Completing the square for HeH₃⁴⁺ as a kite

Nuclei 1,2 (charge 1) are at height z = 0, 0.3 from the z axis, at azimuths 0° and 180°; nucleus 3 (charge 1) is at (0,0,0.96); nucleus 4 (charge 2) is at (0,0,−0.72). They are held fixed. An electron in ℝ³, at distances r₁, …, r₄ from them, has H = −½Δ − 1/r₁ − 1/r₂ − 1/r₃ − 2/r₄ in atomic units. We bound its ground energy E from below by an inequality that holds point by point.

Bounds are rounded outwards (lower ones down, upper ones up), and the proved floor on W also leaves a small margin. Gaps, and the percentages of them closed, come from the printed numbers.

For any real vector field F, ‖∇ψ + Fψ‖² ≥ 0 shows that E is at least the infimum of W = V + ½div F − ½|F|², V being H's potential. With unit vectors uᵢ pointing away from the nuclei, div uᵢ = 2/rᵢ. So F = u₁ + u₂ + u₃ + 2u₄ cancels V exactly, but reaches |F| = 5 far away and proves only E ≥ −12.5.

The point group C₂v makes the sites within {1,2} equivalent. The distances are
site | to 1 | to 2 | to 3 | to 4
1 | 0 | 0.6 | 1.01 | 0.78
3 | 1.01 | 1.01 | 0 | 1.68
4 | 0.78 | 0.78 | 1.68 | 0

Keep those cusps but let F = Σ fᵢuᵢ weaken with tᵢ = rᵢ/(rᵢ + 0.8). Then V + ½div F = Σ [(fᵢ − Zᵢ)/rᵢ + ½uᵢ·∇fᵢ], Zᵢ being the charges. Tuning the coefficients, and then searching among round ones nearby, gives
f₁ = 1 − 4t₁ − 2.5t₁² + t₁t₂ + 2.5t₁t₃ + 4t₁t₄,
f₃ = 1 + 2t₃ − 2t₃² − 3t₃t₄,
f₄ = 2 − 3.5t₄² + 1.5t₄(t₁+t₂) − 0.5t₄t₃,
and the others by symmetry. Far away every t is 1, so Σ fᵢ = 2×2 + (−2) + 1 = 3 and W = −4.5. At some nearer points, in floating point, with W from the two rounded columns before it:
point | all tᵢ | all fᵢ | V + ½div F | ½F² | W
centroid | 0.28 0.28 0.53 0.49 | 0.69 0.69 0.71 1.43 | −4.692 | 0.483 | −5.175
midway 1–2 | 0.27 0.27 0.55 0.47 | 0.69 0.69 0.72 1.47 | −4.880 | 0.283 | −5.163
midway 1–4 | 0.33 0.42 0.62 0.33 | 0.50 0.23 0.86 1.89 | −4.860 | 0.369 | −5.229
midway 1–3 | 0.39 0.45 0.39 0.60 | 0.56 0.38 0.78 1.37 | −3.861 | 1.149 | −5.010
midway 3–4 | 0.29 0.29 0.51 0.51 | 0.68 0.68 0.71 1.39 | −4.499 | 0.705 | −5.204
At a nucleus W stays finite, but can depend on the direction of approach: −4.78 ± 0.56 at 1, −4.32 ± 0.28 at 3 and −4.74 ± 0.004 at 4. The lowest value that a search finds is −5.759, at the distances 0.55, 0.55, 1.2, 0.71 from the nuclei. Points prove nothing between them, so interval arithmetic covers space, up to symmetry, with about 50000 boxes, and proves W ≥ −5.77 in all of them and beyond. Hence E ≥ −5.77.

W is concave in the coefficients, so tuning them is a convex problem. The proved floors below come from unrounded coefficients, tuned with a penalty on their size and a margin far away to spare boxes; the last column is the optimum without those, on sample points and uncertified. If ten million boxes give no proof, the penalty is raised, and the table counts only the last try. Gaps are measured from the top of −5.4475 ≤ E ≤ −5.4433, which 15 Sturmian shells give in 2.3 s.
terms in fᵢ | coefficients | E ≥ | gap/(−E) | boxes | time | optimum
tᵢ | 3 | −7.8 | 43% | 7000 | 1.2 s | −7.77
up to tᵢ² | 6 | −6.81 | 25% | 10000 | 0.4 s | −6.77
up to tᵢ⁴ | 12 | −6.44 | 18% | 90000 | 0.4 s | −6.35
up to tᵢ², tᵢtⱼ | 13 | −5.59 | 2.7% | 600000 | 2.2 s | −5.57
up to tᵢ³, tᵢtⱼ | 16 | −5.505 | 1.1% | 2000000 | 5.8 s | −5.504
up to tᵢ⁴, tᵢtⱼ, tᵢ²tⱼ, tᵢtⱼ² | 33 | −5.477 | 0.62% | 2000000 | 6.2 s | −5.463

From the optimum −6.77, two more powers of tᵢ close 32% of the gap, and the products tᵢtⱼ instead close 90%. Leaving out one product and its symmetric partners lowers the optimum −5.57 to −5.76 for t₁t₄ (0.78 apart), −5.72 for t₃t₄ (1.68 apart), −5.64 for t₁t₃ (1.01 apart) and −5.60 for t₁t₂ (0.6 apart).